Local energies for the spin-1 XXZ model on two triangles that share a side

The bonds ⟨ij⟩ are 1–2, 1–3, 2–3, 2–4, 3–4. H = Σ J [Δ SᵢᶻSⱼᶻ − SᵢˣSⱼˣ − SᵢʸSⱼʸ], in the sector whose total Sᶻ is N below its maximum. Enclose the lowest eigenvalue E₀ for
  (a) N = 4; J = 2; Δ = −2
  (b) N = 4; J = 2; Δ = 2
  (c) N = 4; J = 2; Δ = 0

Bounds are rounded outwards (lower ones down, upper ones up). Percentages come from the rounded numbers as printed.

(a) Label each site by its number m of steps down from Sᶻ = 1, and write each coefficient as ψ times the root of the product of the binomial coefficients C(2, m). No off-diagonal element is positive, so by Perron–Frobenius some ground state is nonnegative and has every symmetry. Up to the site permutations (1 4) and (2 3), and flipping all spins, the amplitudes (with their weights) are ψ₁ on 2200 (4), ψ₂ on 2110 (8), ψ₃ on 2101 (32), ψ₄ on 2002 (2), ψ₅ on 1201 (8), ψ₆ on 1111 (16). The weight w counts the configurations that share an amplitude, times that product. H is symmetric for the squared norm Σ wψ², and ⟨H⟩ = Σ wψ(Hψ)/Σ wψ². On the amplitudes, H acts as
  (Hψ)₁ = 4ψ₁ − 4ψ₂ − 8ψ₃
  (Hψ)₂ = −2ψ₁ − 8ψ₃
  (Hψ)₃ = −ψ₁ − 2ψ₂ + 2ψ₃ − ψ₄ − 2ψ₅ − 4ψ₆
  (Hψ)₄ = −16ψ₃ + 12ψ₄
  (Hψ)₅ = −8ψ₃ + 4ψ₅ − 4ψ₆
  (Hψ)₆ = −8ψ₃ − 2ψ₅
The row sums are −8, −10, −8, −4, −8, −10, so E₀ ≥ −10 (Gershgorin).

For any positive ψ, the lowest level is a weighted average of the entry-by-entry ratios Hψ/ψ, as the overlap of ψ with that nonnegative ground state shows. So the least ratio is a lower bound (Barta), while ⟨H⟩ is an upper bound. ψ = (5, 6, 5, 4, 5, 6) gives Hψ = (−44, −50, −45, −32, −44, −50), with ratios of about −8.8, −8.33, −9, −8, −8.8, −8.33. The least gives E₀ ≥ −9, and ⟨H⟩ = (−880 − 2400 − 7200 − 256 − 1760 − 4800)/(100 + 288 + 800 + 32 + 200 + 576) = −4324/499 ≤ −8.6653.

ψ = (7, 8, 7, 6, 7, 8) gives Hψ = (−60, −70, −61, −40, −60, −70), with ratios of about −8.57, −8.75, −8.71, −6.67, −8.57, −8.75. The least gives E₀ ≥ −35/4 = −8.75, and ⟨H⟩ = (−1680 − 4480 − 13664 − 480 − 3360 − 8960)/(196 + 512 + 1568 + 72 + 392 + 1024) = −8156/941 ≤ −8.6673.

ψ = (53, 61, 53, 41, 53, 61) gives Hψ = (−456, −530, −460, −356, −456, −530), with ratios of about −8.60, −8.69, −8.68, −8.68, −8.60, −8.69. The least gives E₀ ≥ −530/61 ≥ −8.6886, and ⟨H⟩ = (−96672 − 258640 − 780160 − 29192 − 193344 − 517280)/(11236 + 29768 + 89888 + 3362 + 22472 + 59536) ≤ −8.6713.

Hence −8.6886 ≤ E₀ ≤ −8.6713, a gap of 0.20% of the trial energy's depth below the best unsymmetrized configuration (at 0). Numerically (uncertified) E₀ ≈ −8.6714, so the lower bound has over 99% of the slack.

(b) Now
  (Hψ)₁ = −4ψ₁ − 4ψ₂ − 8ψ₃
  (Hψ)₂ = −2ψ₁ − 8ψ₃
  (Hψ)₃ = −ψ₁ − 2ψ₂ − 6ψ₃ − ψ₄ − 2ψ₅ − 4ψ₆
  (Hψ)₄ = −16ψ₃ − 12ψ₄
  (Hψ)₅ = −8ψ₃ − 4ψ₅ − 4ψ₆
  (Hψ)₆ = −8ψ₃ − 2ψ₅
The row sums are −16, −10, −16, −28, −16, −10, so E₀ ≥ −28.

ψ = (1, 1, 1, 3, 1, 1) gives Hψ = (−16, −10, −18, −52, −16, −10), with ratios of about −16, −10, −18, −17.33, −16, −10. The least gives E₀ ≥ −18, and ⟨H⟩ = (−64 − 80 − 576 − 312 − 128 − 160)/(4 + 8 + 32 + 18 + 8 + 16) = −660/43 ≤ −15.3488.

ψ = (3, 2, 3, 11, 3, 2) gives Hψ = (−44, −30, −50, −180, −44, −30), with ratios of about −14.67, −15, −16.67, −16.36, −14.67, −15. The least gives E₀ ≥ −50/3 ≥ −16.6667, and ⟨H⟩ = (−528 − 480 − 4800 − 3960 − 1056 − 960)/(36 + 32 + 288 + 242 + 72 + 64) = −5892/367 ≤ −16.0544.

ψ = (20, 14, 23, 89, 20, 14) gives Hψ = (−320, −224, −371, −1436, −320, −224), with ratios of about −16, −16, −16.13, −16.13, −16, −16. The least gives E₀ ≥ −1436/89 ≥ −16.1349, and ⟨H⟩ = (−25600 − 25088 − 273056 − 255608 − 51200 − 50176)/(1600 + 1568 + 16928 + 15842 + 3200 + 3136) ≤ −16.1027.

Hence −16.1349 ≤ E₀ ≤ −16.1027, a gap of 0.78% of the trial energy's depth below the best unsymmetrized configuration (at −12). Numerically E₀ ≈ −16.1031, so the lower bound has 99% of the slack.

(c) Now
  (Hψ)₁ = −4ψ₂ − 8ψ₃
  (Hψ)₂ = −2ψ₁ − 8ψ₃
  (Hψ)₃ = −ψ₁ − 2ψ₂ − 2ψ₃ − ψ₄ − 2ψ₅ − 4ψ₆
  (Hψ)₄ = −16ψ₃
  (Hψ)₅ = −8ψ₃ − 4ψ₆
  (Hψ)₆ = −8ψ₃ − 2ψ₅
The row sums are −12, −10, −12, −16, −12, −10, so E₀ ≥ −16.

ψ = (3, 3, 3, 4, 3, 3) gives Hψ = (−36, −30, −37, −48, −36, −30), with ratios of about −12, −10, −12.33, −12, −12, −10. The least gives E₀ ≥ −37/3 ≥ −12.3334, and ⟨H⟩ = (−432 − 720 − 3552 − 384 − 864 − 1440)/(36 + 72 + 288 + 32 + 72 + 144) = −264/23 ≤ −11.4782.

ψ = (8, 7, 8, 11, 8, 7) gives Hψ = (−92, −80, −93, −128, −92, −80), with ratios of about −11.5, −11.43, −11.625, −11.64, −11.5, −11.43. The least gives E₀ ≥ −128/11 ≥ −11.6364, and ⟨H⟩ = (−2944 − 4480 − 23808 − 2816 − 5888 − 8960)/(256 + 392 + 2048 + 242 + 512 + 784) ≤ −11.5484.

ψ = (59, 51, 59, 82, 59, 51) gives Hψ = (−676, −590, −683, −944, −676, −590), with ratios of about −11.46, −11.57, −11.58, −11.51, −11.46, −11.57. The least gives E₀ ≥ −683/59 ≥ −11.5763, and ⟨H⟩ = (−159536 − 240720 − 1289504 − 154816 − 319072 − 481440)/(13924 + 20808 + 111392 + 13448 + 27848 + 41616) ≤ −11.5487.

Hence −11.5763 ≤ E₀ ≤ −11.5487, a gap of 0.24% of the trial energy's depth below the best unsymmetrized configuration (at 0). Numerically E₀ ≈ −11.5489, so the lower bound has over 99% of the slack.